Temple's bound for He₂H⁴⁺ as a bent triatomic

Nuclei 1–3, of charges 2, 2, 1, are fixed in the xy plane with R₁₂ = 1.5, R₂₃ = 2.25 and an angle of 75° at 2, which the x axis bisects. An electron in ℝ³, at distances r₁, r₂, r₃ from them, has H = −½Δ − 2/r₁ − 2/r₂ − 1/r₃ in atomic units. We enclose its ground energy E from a trial function's mean ⟨H⟩ and variance σ².

Bounds are rounded outwards (lower ones down, upper ones up), and gaps come from the printed numbers. Each basis's ⟨H⟩ and Eckart's numerator are rounded up, and ρ and Eckart's denominator down.

The point group is Cs, and no two sites are equivalent. The distances, which the sums use unrounded, are
site | to 1 | to 2 | to 3 | others' charge/distance, summed | ⟨H⟩ in its 1s orbital
1 | 0 | 1.5 | 2.36 | 1.76 | −3.74
2 | 1.5 | 0 | 2.25 | 1.78 | −3.76
3 | 2.36 | 2.25 | 0 | 1.74 | −2.18

The ground state has no node, so the group leaves it unchanged, and all trial functions below are invariant too. If ρ is at most the next level of that symmetry, then ⟨(H−E)(H−ρ)⟩ ≥ 0, so E ≥ ⟨H⟩ − σ²/(ρ − ⟨H⟩) once ⟨H⟩ < ρ. Birman–Schwinger with N Sturmian shells on each of the 3 sites and a bounded tail certifies these floors under the first three such levels:
N | lowest | second | third | time
2 | −4.80 | −4.32 | −2.79 | 10 ms
4 | −4.22 | −3.47 | −2.33 | 10 ms
6 | −4.14 | −3.32 | −2.29 | 40 ms
8 | −4.12 | −3.28 | −2.28 | 0.1 s
12 | −4.11 | −3.25 | −2.28 | 1.4 s
13 | −4.100 | −3.245 | −2.276 | 2.1 s
So take ρ = −3.25.

As a first trial function u, add up
2e^(−0.4r₁²) + 10e^(−2r₁²) + 6e^(−12r₁²);
2e^(−0.4r₂²) + 10e^(−2r₂²) + 7e^(−12r₂²).
With T = −½Δ and V = T − H, normalized u has ⟨T⟩ = 1.723, ⟨V⟩ = 5.717, ‖Tu‖² = 11.84, 2⟨Tu,Vu⟩ = 38.33 and ⟨V²⟩ = 46.14. So ⟨H⟩ is in [−3.994, −3.993] and σ² = ‖Hu‖² − ⟨H⟩² ≈ 11.84 − 38.33 + 46.14 − 15.95, from unrounded integrals, is at most 3.70, which gives E ≥ −3.994 − 3.70/0.743 ≥ −8.98.

Now give each site Gaussians with exponents 0.1×2.5ʲ, j = 0–31 for s, 1–10 for p, 1–6 for d and 2–4 for f, and keep their combinations of that symmetry; the interval integrals take 1.6 s. Temple uses the Ritz vector, and Lehmann's bound is Temple's maximized over the basis, which grows in j or in angular momentum, whichever gives the smaller σ². The split is the percentage of σ² within 0.06 of a site, from 0.06 to 0.6, and beyond 0.6 (uncertified).
basis | size | ⟨H⟩ | σ² ≤ | split | Temple | Lehmann | its gap/(−E)
s, j≤3 | 12 | −3.867 | 4.47 | 38/52/10 | −11.12 | −10.05 | 151%
s, j≤6 | 21 | −4.036 | 3.08 | 83/13/4 | −7.96 | −7.14 | 76%
s, j≤10 | 33 | −4.041 | 0.762 | 75/9/16 | −5.01 | −4.93 | 22%
s, j≤15 | 48 | −4.041 | 0.248 | 24/26/50 | −4.36 | −4.35 | 7.5%
sp, j≤15 | 108 | −4.0913 | 0.0744 | 77/7/16 | −4.180 | −4.177 | 2.1%
sp, j≤20 | 123 | −4.0913 | 0.0237 | 28/22/50 | −4.120 | −4.117 | 0.63%
spd, j≤20 | 177 | −4.09295 | 0.00728 | 82/6/12 | −4.1016 | −4.1011 | 0.20%
spd, j≤25 | 192 | −4.09295 | 0.00197 | 33/22/45 | −4.0953 | −4.0950 | 0.050%
spdf, j≤25 | 228 | −4.093013 | 0.000858 | 71/12/17 | −4.09404 | −4.09393 | 0.022%
spdf, j≤31 | 246 | −4.093013 | 0.000308 | 18/34/48 | −4.09338 | −4.09328 | 0.0065%
In the last row Temple's bound is 0.000308/0.843 ≈ 0.00037 under ⟨H⟩, and beats the Sturmian floor −4.100.

Raising the top exponent from 24 to 954 divides σ² by 4.0 and lifts Temple's bound by 3.0, while the unrounded ⟨H⟩ moves by 0.005. A missing cusp costs variance in proportion to (charge × ψ)² at the site. The best ψ has |ψ| = 1.1 at {1}, |ψ| = 1.1 at {2} and |ψ| = 0.037 at {3}, which, counting every site, predicts shares of 50%, 50% and <1%; within 0.06 of the sites, the row s, j≤6 has 48%, 51% and <1%.

Leaving out some of the 246 functions moves the two unrounded bounds as follows:
left out | ⟨H⟩ rises by | Lehmann falls by
j>10 | 2.2×10⁻⁵ | 0.60
exponents up to 0.25 | 0.00013 | 0.00056
p | 0.033 | 0.13
d | 0.0014 | 0.015
f | 5.8×10⁻⁵ | 0.0010
those on {1} | 0.14 | 0.066
those on {2} | 0.15 | 0.072
those on {3} | 0.00024 | 0.0016

The second level's floor from N = 2, −4.32, is under E itself and can't serve as ρ. With ρ = −3.47 from N = 4, Temple's last gap would be 0.00049 in place of 0.00037. Lehmann's method with two levels under ρ = −2.28 gives E ≥ −4.09314. Its floor for the second level of this symmetry, with the second Ritz value, puts that level in [−3.23325, −3.23312], which is [0.85976, 0.86002] above E. By Eckart's inequality, at most (⟨H⟩ − E)/(ρ − E) ≤ 0.00013/0.843 ≤ 0.00016 of the last Ritz vector's squared norm lies outside the true state. Altogether −4.09314 ≤ E ≤ −4.093013.